Casimir bounds for a Heisenberg magnet on the infinite honeycomb bilayer

Site i has spin sᵢ and spin vector Sᵢ (ħ = 1), for which its name also stands. Letters name the sites of a cell, subscripts give the cell's coordinates, and H is the sum of h over all translations. Enclose the ground-state energy per cell, e₀, for
  (a) h = 5a₀₀·b₀₀ + 5a₁₀·b₀₀ + 5a₀₁·b₀₀ + 5c₀₀·d₀₀ + 5c₁₀·d₀₀ + 5c₀₁·d₀₀ + 3a₀₀·c₀₀ + 3b₀₀·d₀₀, with all spins 3/2
  (b) h = a₀₀·b₀₀ + a₁₀·b₀₀ + a₀₁·b₀₀ + c₀₀·d₀₀ + c₁₀·d₀₀ + c₀₁·d₀₀ + 4a₀₀·c₀₀ + 4b₀₀·d₀₀, with all spins 1/2
  (c) h = 5a₀₀·b₀₀ + 5a₁₀·b₀₀ + 5a₀₁·b₀₀ + 5c₀₀·d₀₀ + 5c₁₀·d₀₀ + 5c₀₁·d₀₀ + 3a₀₀·c₀₀ + 3b₀₀·d₀₀, with all spins 1

(a) Giving each term its own lowest eigenvalue, e₀ ≥ −135. Larger blocks can do better, and the addition of angular momenta solves some of them. Translates of a term count as the same term.

If the spins of two groups of sites add up to p ≥ q, the scalar product of their spin vectors is at least −q(p + 1). Allowing stars (a site with some of its neighbours), write h as the sum of the left sides in
  4a₁₁·(b₁₀ + b₀₁ + b₁₁) ≥ −4·(3/2)·(11/2) = −33
  a₁₁·(b₁₀ + b₀₁ + b₁₁ + c₁₁) ≥ −(3/2)·7 = −21/2
  2c₁₁·(d₁₀ + d₀₁ + a₁₁ + d₁₁) ≥ −2·(3/2)·7 = −21
  3d₀₀·(b₀₀ + c₀₀ + c₁₀ + c₀₁) ≥ −3·(3/2)·7 = −63/2
The shared terms add up: 4 + 1 = 5 for a₀₁·b₀₀, a₁₀·b₀₀, a₀₀·b₀₀; 1 + 2 = 3 for a₀₀·c₀₀; 2 + 3 = 5 for c₀₁·d₀₀, c₁₀·d₀₀, c₀₀·d₀₀. So e₀ ≥ −96. Allowing bipartite blocks (two groups with every bond between them) gains nothing.

For an upper bound, take the state, repeated in every cell, with
  a₀₀ᶻ = d₀₀ᶻ = −3/2, b₀₀ᶻ = c₀₀ᶻ = 3/2
A bond between separate factors of the state gives ⟨Sᵢᶻ⟩⟨Sⱼᶻ⟩. This gives ⟨h⟩ = 5·(−3/2)·(3/2) + 5·(3/2)·(−3/2) + 5·(3/2)·(−3/2) + 5·(3/2)·(−3/2) + 5·(−3/2)·(3/2) + 5·(−3/2)·(3/2) + 3·(−3/2)·(3/2) + 3·(3/2)·(−3/2) = −81.

Hence −96 ≤ e₀ ≤ −81, a gap of 19% of the trial energy's depth below the spectrum's mean (at 0).

(b) Term by term, e₀ ≥ −21/2.

Allowing stars, write h as the sum of the left sides in
  3a₀₀·c₀₀ ≥ −3·(1/2)·(3/2) = −9/4
  3b₀₀·d₀₀ ≥ −9/4
  a₁₁·(b₁₀ + b₀₁ + b₁₁ + c₁₁) ≥ −(1/2)·3 = −3/2
  d₀₀·(b₀₀ + c₀₀ + c₁₀ + c₀₁) ≥ −3/2
Here 3 + 1 = 4 for a₀₀·c₀₀, b₀₀·d₀₀. So e₀ ≥ −15/2 = −7.5. Allowing bipartite blocks gains nothing.

For an upper bound, take the state, repeated in every cell, with
  the singlets a₀₀·c₀₀ = b₀₀·d₀₀ = −3/4
This gives ⟨h⟩ = 4·(−3/4) + 4·(−3/4) = −6.

Hence −7.5 ≤ e₀ ≤ −6, a gap of 25% of the trial energy's depth below the spectrum's mean (at 0).

(c) Term by term, e₀ ≥ −72.

Allowing stars, write h as the sum of the left sides in
  4a₁₁·(b₁₀ + b₀₁ + b₁₁) ≥ −4·1·4 = −16
  a₁₁·(b₁₀ + b₀₁ + b₁₁ + c₁₁) ≥ −1·5 = −5
  2c₁₁·(d₁₀ + d₀₁ + a₁₁ + d₁₁) ≥ −2·1·5 = −10
  3d₀₀·(b₀₀ + c₀₀ + c₁₀ + c₀₁) ≥ −3·1·5 = −15
Here 4 + 1 = 5 for a₀₁·b₀₀, a₁₀·b₀₀, a₀₀·b₀₀; 1 + 2 = 3 for a₀₀·c₀₀; 2 + 3 = 5 for c₀₁·d₀₀, c₁₀·d₀₀, c₀₀·d₀₀. So e₀ ≥ −46. Allowing bipartite blocks gains nothing.

For an upper bound, take the state, repeated in every cell, with
  a₀₀ᶻ = d₀₀ᶻ = 1, b₀₀ᶻ = c₀₀ᶻ = −1
This gives ⟨h⟩ = 5·(−1) + 5·(−1) + 5·(−1) + 5·(−1) + 5·(−1) + 5·(−1) + 3·(−1) + 3·(−1) = −36.

Hence −46 ≤ e₀ ≤ −36, a gap of 28% of the trial energy's depth below the spectrum's mean (at 0).